²²Ne in Elliott's model with spin–orbit coupling: Casimir bounds

²²Ne is modelled as two protons and four neutrons in the sd shell, a finite basis of six oscillator orbitals, outside ¹⁶O. In MeV,
H = −0.05 Q·Q − 2 Σl·s,
where Q = Σ √(16π/5) r²Y₂ is Elliott's quadrupole operator within the shell (oscillator length 1), and Σl·s is the spin–orbit coupling. Bound the ground-state energy E.

Bounds are rounded outwards (lower ones down, upper ones up). Gaps come from the printed numbers.

E is at least the sum of the terms' separate minima, which group theory bounds. Q·Q = 4C − 3L(L + 1) ≤ 4C, with the SU(3) Casimir C = λ² + μ² + λμ + 3λ + 3μ. The orbital symmetry is a Young diagram of 6 boxes, with at most four columns (for the four spin–isospin states), the first two holding at least 4. Its greatest C comes from giving its rows to orbitals (n_z, n_x, n_y) in an extreme order, with λ = Σ(n_z − n_x) and μ = Σ(n_x − n_y). For [4 2],
4·(2,0,0) + 2·(1,1,0) = (10, 2, 0), so (λ, μ) = (8, 2) and C = 114.
The best eight of the nine diagrams are:
diagram | quanta | (λ, μ) | C | −0.2 C
[4 2] | (10, 2, 0) | (8, 2) | 114 | −22.8
[4 1 1] | 4·(2,0,0) + (1,1,0) + (1,0,1) = (10, 1, 1) | (9, 0) | 108 | −21.6
[3 3] | 3·(2,0,0) + 3·(1,1,0) = (9, 3, 0) | (6, 3) | 90 | −18
[3 2 1] | 3·(2,0,0) + 2·(1,1,0) + (1,0,1) = (9, 2, 1) | (7, 1) | 81 | −16.2
[3 1 1 1] | 3·(2,0,0) + (1,1,0) + (1,0,1) + (0,2,0) = (8, 3, 1) | (5, 2) | 60 | −12
[2 2 2] | 2·(2,0,0) + 2·(1,1,0) + 2·(1,0,1) = (8, 2, 2) | (6, 0) | 54 | −10.8
[2 2 1 1] | 2·(2,0,0) + 2·(1,1,0) + (1,0,1) + (0,2,0) = (7, 4, 1) | (3, 3) | 45 | −9
[2 1 1 1 1] | 2·(2,0,0) + (1,1,0) + (1,0,1) + (0,2,0) + (0,1,1) = (6, 4, 2) | (2, 2) | 24 | −4.8

Next, l·s is 1 in d5/2, 0 in s1/2 and −3/2 in d3/2. Filling in that order with protons and with neutrons, Σl·s ≤ [2·1] + [4·1] = 6. Together, E ≥ −22.8 − 2·6 = −34.8 MeV.

The density-matrix conditions DQG (⟨O†O⟩ ≥ 0 for O quadratic in the nucleon operators) and T1, T2 (⟨O†O + OO†⟩ ≥ 0 for cubic O), averaged over isospin with ⟨T²⟩ ≥ 2, treat the terms together. The caps Q·Q ≤ 456 and Σl·s ≤ 6 can be added to them. Gaps to the best upper bound are shares of the quadrupole energy's cap, 22.8 MeV, and the relaxations' means are uncertified.
method | bound | gap | ⟨Q·Q⟩ | ⟨Σl·s⟩ | time
separate minima | ≥ −34.80 | 31% | – | – | –
DQG | ≥ −30.06 | 11% | 455.34 | 3.65 | 70 ms
DQG, caps | ≥ −30.06 | 11% | 455.34 | 3.65 | 70 ms
DQG, T1, T2 | ≥ −28.56 | 4.1% | 416.48 | 3.87 | 0.6 s
DQG, T1, T2, caps | ≥ −28.56 | 4.1% | 416.48 | 3.87 | 0.6 s
Hartree–Fock | ≤ −25.06 | – | 340.28 | 4.03 | 60 ms
diagonalization | ≤ −27.62 | – | 396.51 | 3.90 | 80 ms

With T1 and T2, the caps add nothing to these digits. In the best trial state, the terms fall short of their caps by 0.05·(456 − 396.51) ≈ 2.97 MeV (Q·Q) and 2·(6 − 3.90) ≈ 4.20 MeV (Σl·s). In all, −28.56 ≤ E ≤ −27.62 MeV, with the lower bound from the row for DQG, T1 and T2, whose own certificate isn't printed. Since no other term can pass its cap, the ground state has ⟨Q·Q⟩ ≥ (27.62 − 2·6)/0.05 ≥ 312.